Choosing operators to bound an observable: the out-of-plane π and unpaired electrons of the radical [BeH][C]=N

The radical CH₂BeN (SMILES [BeH][C]=N). It lies in the xy plane. Bond lengths in Å: Be–C 1.64; C–N 1.22. We keep 3 electrons in 4 localized ROHF/cc-pVDZ orbitals of the doublet, and freeze the other 16. Filled in the mean field: 1 = πz(C–N). Half filled: 2 = p(Be) + p(C) − sp(N). Empty: 3 = pz(Be), 4 = πz*(C–N).

Let a_p and b_p remove an up and a down electron from orbital p, and E_pq = a_p†a_q + b_p†b_q. Then H = Σ h_pq E_pq + ½ Σ (pq|rs) (E_pq E_rs − δ_qr E_ps) is defined by these rounded integrals, with h_pq = h_qp and (pq|rs) = (qp|rs) = (rs|pq). Any others are set to zero. That can drop small repulsion integrals, apart from their mean field, which we add to h. With that and the rounding, this H is only a model of the active space. Energies are in millihartree.
h11 = −1347, h22 = −995, h33 = −519, h44 = −992, h13 = 57, h14 = 12, h34 = −94
(11|11) = 515, (11|22) = 361, (11|33) = 207, (11|44) = 510, (22|22) = 389, (22|33) = 259, (22|44) = 402, (33|33) = 368, (33|44) = 232, (44|44) = 557
(12|12) = 9, (13|13) = 9, (14|14) = 147, (23|23) = 6, (24|24) = 15, (34|34) = 5
(11|13) = −43, (11|14) = −51, (11|34) = 5, (22|13) = −14, (22|14) = 41, (22|34) = −5, (33|13) = 18, (33|14) = 40, (33|34) = −7, (44|13) = −40, (44|14) = 5, (44|34) = −3
(12|24) = 5, (13|14) = 11, (14|34) = −20

E₀ is the lowest energy of this finite-basis H for 3 electrons with total spin 1/2. ⟨H⟩ is linear in the moments γ_pq = ⟨E_pq⟩ and Γ(pq|rs) = ⟨E_pq E_rs⟩ − δ_qr γ_ps, the spin-free one- and two-electron reduced density matrices (RDMs). As H is real, we can take the state to be real, with γ_pq = γ_qp and Γ(pq|rs) = Γ(rs|pq) = Γ(qp|sr). Minimizing ⟨H⟩ over all values of the moments that meet a chosen set of necessary conditions is a semidefinite program, and gives a lower bound (the variational 2-RDM method, or bootstrap).

Our operators are the excitations E_pq, the triplet excitations M_pq = √6 b_p†a_q, the singlet pairs S_pq = b_q a_p + b_p a_q, the triplet pairs T_pq = √6 a_q a_p, the hole pairs S† and T†, and c_p = √2 a_p and c†. The square roots only clear fractions. Averaging a state over all directions of its spin leaves γ and Γ unchanged, so we always do so, for trial states too. Then γ and Γ determine the averages of our operators' products. Normal ordering gives
⟨E_pq†E_rs⟩ = δ_pr γ_qs + Γ(qp|rs)
⟨M_pq†M_rs⟩ = 3δ_pr γ_qs − Γ(qp|rs) − 2Γ(qs|rp)
⟨S_pq†S_rs⟩ = Γ(pr|qs) + Γ(ps|qr)
⟨T_pq†T_rs⟩ = Γ(pr|qs) − Γ(ps|qr)
For holes, add 2δ_pq w_rs + 2δ_rs w_pq − δ_ps w_rq − δ_rq w_ps to each Γ(pq|rs), where w = δ − γ.

The N-representability conditions that we impose are:
- Sum rules, two for the number of electrons and one for the total spin: Σ γ_pp = 3, Σ_r Γ(pq|rr) = 2γ_pq and Σ Γ(pq|qp) = 0.
- Box bounds: 0 ≤ γ_pp ≤ 2, 0 ≤ Γ(pp|qq) ≤ 4, and any other γ is within ±1 and Γ within ±2.
- ⟨A†A⟩ ≥ 0 for each single operator A above.
- The square O†O has ⟨O†O⟩ ≥ 0 for every real combination O of the operators in a chosen basis, so that their moment matrix ⟨A†B⟩ is positive semidefinite. It has a block for each type of operator, and the constant 1 counts as type E. Complete blocks give the P (S, T), Q (S†, T†) and G (E, M) conditions.

This H is small enough to diagonalize, so we do that first. To make a trial state, we take the main kets of the exact lowest state, and optimize and round their amplitudes. This trial state, which we don't normalize, gives an upper bound. In its kets, pq creates the singlet pair a_p†b_q† + a_q†b_p†, pp creates a_p†b_p†, and a lone p creates a_p†.
ψ = 200|11 2⟩ − 36|44 2⟩ − 7|34 2⟩ − 5|12 4⟩ − 2|33 2⟩
Its energy is U ≈ −2488.838, and its correlation energy, counted from its first ket, is 28. The orbitals hold 1.93, 1.00, 0.00 and 0.07 electrons. By the gap we mean U minus the lower bound, and by a gain or loss a rise or fall of the lower bound. We also solve with complete blocks beforehand, and use that bound and E₀ to judge our progress and decide when to stop.

We want to bound X = γ14 in the lowest state with this number and spin. It is the density matrix's element between orbitals 1 and 4, and is 0.020 in ψ. That lowest state has ⟨H⟩ ≤ U, so we add that to the conditions, and find the least and the greatest X that they allow. We start from the 43 operators that come nearest to annihilating ψ, add 2 by a greedy search for the energy's bound, and drop 25 that add little to it. That gives this basis:
Block M: M13, M14, M34, M43, M44
Block S: all but S23
Block S†: S11†, S13†, S14†, S22†
Block T: T13, T34

We first find the interval that complete blocks allow, so that we can stop if ours gets nearly as narrow. At each step we look for single operators or groups of up to three that would rule out the solution at either end, and shortlist them by cheap estimates that use ψ. We try each candidate by solving for both ends again, and keep the one that narrows the interval most per operator. Those that we show or work through are picked afterwards: the winner, the best for each end and for the energy, and a sample that favours the better ones. We give each with the lowest eigenvalue that its block would have at each end's solution, and with what it would gain for the energy's own lower bound. The ends are rounded outwards, and their rises and falls follow from the rounded ends. Choices are made before rounding, and ties or very near ties are broken arbitrarily. Gains, losses and computed bounds follow from the rounded gaps, so a very small gain or loss shows as zero. Moments, matrix entries, weights and other diagnostics are each rounded from unrounded values, so they can disagree in the last digits, or show as zero when small. Numbers are computed in floating point unless they are called proved. Proved bounds are also rounded outwards, and the proof rounds U up. By the minimizer we mean the optimal moments, taken near their analytic centre if they aren't unique.

Step 1. Now −0.510 ≤ X ≤ 0.311, and the gap is 15.95. We try 15 candidates, and show 9.
The solution with the least X has γ14 = −0.51 (0.02 in ψ; coefficient 24 in ⟨H⟩, counting every term with this moment), γ44 = 0.39 (0.07 in ψ), Γ(14|41) = −0.26 (0.00 in ψ; coefficient 147 in ⟨H⟩), γ11 = 1.88, Γ(11|44) = 0.54, Γ(14|44) = 0.14 and Γ(44|44) = 0.16. For O = S14† − 0.4 S44†,
⟨O†O⟩ = [2 − γ11 − γ44 + Γ(11|44) + Γ(14|41)] + 0.16[4 − 4γ44 + 2Γ(44|44)] − 0.8[2Γ(14|44) − 2γ14] = 0.01 + 0.44 − 1.04 = −0.59, against 0.66 in ψ.
add | eigenvalue at the least X | at the greatest | rise of the least X | fall of the greatest | gain for the energy
E14, E22, E41 | −0.64 | −0.27 | 0.338 | 0.151 | 6.03
M11 | −0.068 | −0.0056 | 0.006 | 0.002 | 0.08
M11, M31, M41 | −1.2 | −0.43 | 0.373 | 0.196 | 11.01
M22 | −0.20 | −0.086 | 0.033 | 0.019 | 0.00
M31 | −0.014 | −0.0025 | 0.005 | 0.001 | 0.09
M41 | −0.40 | −0.18 | 0.203 | 0.143 | 8.15
S23 | −0.29 | −0.029 | 0.000 | 0.000 | 0.00
S34† | −0.33 | −0.059 | 0.163 | 0.028 | 2.26
S44† | −0.79 | −0.38 | 0.430 | 0.163 | 11.04
We keep S44†, which puts a singlet pair into πz*(C–N).

Step 2. Now −0.080 ≤ X ≤ 0.148, and the gap is 4.91. We try 16 candidates, and show 7.
The solution with the least X has Γ(13|14) = −0.14 (−0.07 in ψ; coefficient 22 in ⟨H⟩) and Γ(14|14) = −0.365 (−0.347 in ψ; coefficient 147 in ⟨H⟩). For A = S11†, B = S44† and C = S34†,
⟨A†A⟩ = 4 − 4γ11 + 2Γ(11|11) = 0.141
⟨A†B⟩ = 2Γ(14|14) = −0.73, ⟨B†B⟩ = 4 − 4γ44 + 2Γ(44|44) = 3.79
⟨A†C⟩ = 2Γ(13|14) = −0.29, ⟨B†C⟩ = −2γ34 + 2Γ(34|44) = −0.02, ⟨C†C⟩ = 2 − γ33 − γ44 + Γ(33|44) + Γ(34|43) = 1.92
So O = A + 0.2B + 0.1C has ⟨O†O⟩ = −0.039, against 0.0037 in ψ.
add | at the least | at the greatest | rise | fall | energy
E13, E14, E41 | −0.021 | 0.0035 | 0.000 | 0.000 | 0.24
E14, E31, E41 | −0.0037 | 0.014 | 0.001 | 0.000 | 0.58
M11 | −0.034 | −0.055 | 0.004 | 0.011 | 0.34
M11, M31, M41 | −0.12 | −0.10 | 0.027 | 0.034 | 2.06
M41 | −0.075 | −0.055 | 0.015 | 0.016 | 1.18
S34† | −0.046 | −0.033 | 0.030 | 0.017 | 2.09
T14†, T34† | −0.0056 | −0.0076 | 0.001 | 0.001 | 0.00
We keep S34†, which puts a singlet pair into pz(Be) and πz*(C–N).

Step 3. Now −0.050 ≤ X ≤ 0.131, and the gap is 2.824. We try 14 candidates, and show 9.
The solution with the greatest X has Γ(12|24) = −0.30 (−0.05 in ψ; coefficient 10 in ⟨H⟩), Γ(11|44) = 0.035 (0.001 in ψ), Γ(14|14) = −0.369 (−0.347 in ψ; coefficient 147 in ⟨H⟩), γ11 = 1.92, γ22 = 0.98, γ44 = 0.088, Γ(14|22) = 0.13, Γ(14|41) = 0.005 and Γ(22|22) = 0.01. For O = M14 − 0.2 M41 − 0.1 M22,
⟨O†O⟩ = [3γ44 − 2Γ(11|44) − Γ(14|41)] + 0.04[3γ11 − 2Γ(11|44) − Γ(14|41)] + 0.01[3γ22 − 3Γ(22|22)] + 1.2Γ(14|14) + 0.16[2Γ(12|24) + Γ(14|22)] = 0.189 + 0.227 + 0.029 − 0.443 − 0.075 = −0.073, against 0.028 in ψ.
add | at the least | at the greatest | rise | fall | energy
E13, E14, E41 | −0.072 | 0.0015 | 0.004 | 0.000 | 0.032
M11 | −0.10 | −0.048 | 0.008 | 0.018 | 0.274
M11, M22, M41 | −0.10 | −0.080 | 0.031 | 0.050 | 1.740
M22 | −0.0069 | −0.023 | 0.000 | 0.004 | 0.186
M22, M41 | −0.10 | −0.072 | 0.028 | 0.040 | 1.586
M41 | −0.076 | −0.027 | 0.005 | 0.009 | 0.075
S12†, S24† | −0.035 | −0.087 | 0.005 | 0.016 | 0.662
S33† | −0.0025 | −0.0033 | 0.002 | 0.002 | 0.141
T14 | −0.16 | −0.0052 | 0.005 | 0.000 | 0.089
We keep M22 and M41.

Step 4. Now −0.0212 ≤ X ≤ 0.0902, and the gap is 1.238. We try 10 candidates, and show 6.
The solution with the greatest X has Γ(11|44) = 0.009 (0.001 in ψ) and Γ(14|14) = −0.358 (−0.347 in ψ; coefficient 147 in ⟨H⟩). For A = M14, B = M41 and C = M31,
⟨A†A⟩ = 3γ44 − 2Γ(11|44) − Γ(14|41) = 0.2110
⟨A†B⟩ = −3Γ(14|14) = 1.074, ⟨B†B⟩ = 3γ11 − 2Γ(11|44) − Γ(14|41) = 5.74
⟨A†C⟩ = −3Γ(13|14) = 0.313, ⟨B†C⟩ = −2Γ(11|34) − Γ(13|41) = −0.02, ⟨C†C⟩ = 3γ11 − 2Γ(11|33) − Γ(13|31) = 5.75
So O = A − 0.2B − 0.05C has ⟨O†O⟩ = −0.0063, against 0.0055 in ψ.
add | at the least | at the greatest | rise | fall | energy
E34, E43, E44 | 0.0001 | −0.0026 | 0.0000 | 0.0004 | 0.000
E43, E44 | 0.0005 | −0.0022 | 0.0000 | 0.0003 | 0.000
M31 | −0.015 | −0.024 | 0.0204 | 0.0313 | 0.859
S33† | −0.0027 | −0.0037 | 0.0030 | 0.0022 | 0.128
T14 | −0.010 | −0.0017 | 0.0021 | 0.0000 | 0.073
T13†, T14† | 0.0012 | −0.023 | 0.0000 | 0.0063 | 0.005
We keep M31, which moves an electron from πz(C–N) to pz(Be) and flips its spin.

Step 5. Now −0.0008 ≤ X ≤ 0.0589, and the gap is 0.379. We try 9 candidates, and show 5.
The solution with the least X has Γ(33|44) = 0.0058 (0.0024 in ψ) and Γ(13|41) = 0.0008 (0.0000 in ψ; coefficient 22 in ⟨H⟩). For A = M43, B = M11 and C = M34,
⟨A†A⟩ = 3γ33 − 2Γ(33|44) − Γ(34|43) = 0.0026
⟨A†B⟩ = −Γ(11|34) − 2Γ(13|41) = −0.0022, ⟨B†B⟩ = 3γ11 − 3Γ(11|11) = 0.0012
⟨A†C⟩ = −3Γ(34|34) = −0.018, ⟨B†C⟩ = −Γ(11|34) − 2Γ(13|41) = −0.002, ⟨C†C⟩ = 3γ44 − 2Γ(33|44) − Γ(34|43) = 0.19
So O = A + 0.9B + 0.1C has ⟨O†O⟩ = −0.0024, against 0.0033 in ψ.
add | at the least | at the greatest | rise | fall | energy
E43, E44 | −0.0018 | −0.0022 | 0.0013 | 0.0013 | 0.035
M11 | −0.0021 | −0.0046 | 0.0018 | 0.0014 | 0.038
M33 | −0.0012 | −0.0013 | 0.0010 | 0.0009 | 0.024
S33† | −0.0011 | −0.0011 | 0.0012 | 0.0009 | 0.026
T23, T24 | −0.010 | −0.0090 | 0.0022 | 0.0018 | 0.051
We keep M11, which flips the spin in πz(C–N).

Step 6. Now 0.0010 ≤ X ≤ 0.0575, and the gap is 0.341. We try 7 candidates.
The solution with the least X has Γ(14|14) = −0.3491 (−0.3474 in ψ; coefficient 147 in ⟨H⟩) and Γ(13|13) = −0.034 (−0.019 in ψ; coefficient 9 in ⟨H⟩). For A = S11†, B = S44†, C = S34† and D = S33†,
⟨A†A⟩ = 4 − 4γ11 + 2Γ(11|11) = 0.13659
⟨A†B⟩ = 2Γ(14|14) = −0.6981, ⟨B†B⟩ = 4 − 4γ44 + 2Γ(44|44) = 3.856
⟨A†C⟩ = 2Γ(13|14) = −0.1383, ⟨B†C⟩ = −2γ34 + 2Γ(34|44) = −0.004, ⟨C†C⟩ = 2 − γ33 − γ44 + Γ(33|44) + Γ(34|43) = 1.93
⟨A†D⟩ = 2Γ(13|13) = −0.068, ⟨B†D⟩ = 2Γ(34|34) = 0.012, ⟨C†D⟩ = −2γ34 + 2Γ(33|34) = −0.03, ⟨D†D⟩ = 4 − 4γ33 + 2Γ(33|33) = 3.98
So O = A + 0.18B + 0.07C + 0.02D has ⟨O†O⟩ = −0.00092, against 0.00043 in ψ.
add | at the least | at the greatest | rise | fall | energy
E43, E44 | −0.0012 | −0.0011 | 0.0007 | 0.0004 | 0.012
M33 | −0.00061 | −0.00078 | 0.0008 | 0.0009 | 0.021
S23 | −0.00023 | −0.0016 | 0.0000 | 0.0001 | 0.001
S33† | −0.0011 | −0.0011 | 0.0015 | 0.0010 | 0.030
T14 | −0.0010 | −0.0012 | 0.0007 | 0.0009 | 0.019
T23, T24 | −0.0058 | −0.0045 | 0.0012 | 0.0009 | 0.025
T13†, T14† | −0.0039 | −0.0041 | 0.0009 | 0.0013 | 0.025
We keep S33†, which puts a singlet pair into pz(Be).

Step 7. Now 0.0025 ≤ X ≤ 0.0565, and the gap is 0.311. We try 6 candidates, and show 5.
The solution with the least X has Γ(11|34) = 0.0020 (0.0000 in ψ; coefficient 10 in ⟨H⟩) and Γ(14|41) = 0.0006 (−0.0006 in ψ; coefficient 147 in ⟨H⟩). For A = T14 and B = T13,
⟨A†A⟩ = Γ(11|44) − Γ(14|41) = 0
⟨A†B⟩ = Γ(11|34) − Γ(13|41) = 0.0025, ⟨B†B⟩ = Γ(11|33) − Γ(13|31) = 0.005
So O = A − 0.4B has ⟨O†O⟩ = −0.0012, against 0.0018 in ψ.
add | at the least | at the greatest | rise | fall | energy
E43, E44 | −0.0010 | −0.0010 | 0.0005 | 0.0005 | 0.010
M33 | −0.00078 | −0.00088 | 0.0009 | 0.0012 | 0.024
T14 | −0.0014 | −0.0014 | 0.0009 | 0.0014 | 0.026
T23, T24 | −0.0049 | −0.0045 | 0.0011 | 0.0011 | 0.023
T13†, T14† | −0.0043 | −0.0047 | 0.0010 | 0.0016 | 0.028
We keep T14, which takes a triplet pair from πz(C–N) and πz*(C–N).

Step 8. Now 0.0034 ≤ X ≤ 0.0551, and the gap is 0.285. We try 5 candidates, and show 4.
The solution with the least X has Γ(34|43) = 0.0008 (0.0024 in ψ; coefficient 5 in ⟨H⟩) and γ34 = 0.0141 (0.0128 in ψ; coefficient −188 in ⟨H⟩). For A = E43 and B = E44,
⟨A†A⟩ = γ33 + Γ(34|43) = 0.0045
⟨A†B⟩ = γ34 + Γ(34|44) = 0.0266, ⟨B†B⟩ = γ44 + Γ(44|44) = 0.131
So O = A − 0.2B has ⟨O†O⟩ = −0.00090, against 0.000069 in ψ.
add | at the least | at the greatest | rise | fall | energy
E43, E44 | −0.00086 | −0.00086 | 0.0006 | 0.0004 | 0.011
M33 | −0.00023 | −0.00045 | 0.0003 | 0.0004 | 0.007
T23, T24 | −0.0056 | −0.0050 | 0.0011 | 0.0010 | 0.022
T13†, T14† | −0.0018 | −0.0029 | 0.0004 | 0.0006 | 0.010
We keep T23 and T24.

Step 9. Now 0.0045 ≤ X ≤ 0.0541, and the gap is 0.263. We try 7 candidates, and show 4.
The solution with the least X has Γ(23|42) = −0.002 (−0.006 in ψ; coefficient 0 in ⟨H⟩) and Γ(22|33) = 0.0012 (0.0026 in ψ). For A = S23 and B = S24,
⟨A†A⟩ = Γ(22|33) + Γ(23|32) = 0
⟨A†B⟩ = Γ(22|34) + Γ(23|42) = 0.0121, ⟨B†B⟩ = Γ(22|44) + Γ(24|42) = 0.027
So O = A − 0.4B has ⟨O†O⟩ = −0.0054, against 0.0014 in ψ.
add | at the least | at the greatest | rise | fall | energy
E21, E23, E24 | −0.0027 | −0.0037 | 0.0024 | 0.0029 | 0.054
E43, E44 | −0.00072 | −0.00067 | 0.0004 | 0.0002 | 0.007
S23 | −0.0049 | −0.0064 | 0.0034 | 0.0041 | 0.074
T13†, T14† | −0.0013 | −0.0021 | 0.0003 | 0.0006 | 0.009
We keep S23.

We have added 11 operators. We stop here, because little is left to gain in this way. A greedy search for the energy's bound, in which we allow larger groups, would have added the same ones.
basis | least X | greatest X | energy's gap
chosen for X | 0.007 | 0.050 | 0.189
complete | 0.008 | 0.050 | 0.176

For a proof, we bound H + fX from below with our basis, where 1/|f| is about the multiplier of the energy condition at each end. The certificates, rounded to rational numbers and verified in exact arithmetic, prove that in every state with this number and spin:
⟨H⟩ + 18X ≥ −2488.696, so ⟨H⟩ ≤ −2488.838 gives X ≥ 0.007.
⟨H⟩ − 18X ≥ −2489.738, so ⟨H⟩ ≤ −2488.838 gives X ≤ 0.050.
So we have proved 0.007 ≤ X ≤ 0.050 in the lowest state of this H with this number and spin. The exact state from our earlier diagonalization has X ≈ 0.029.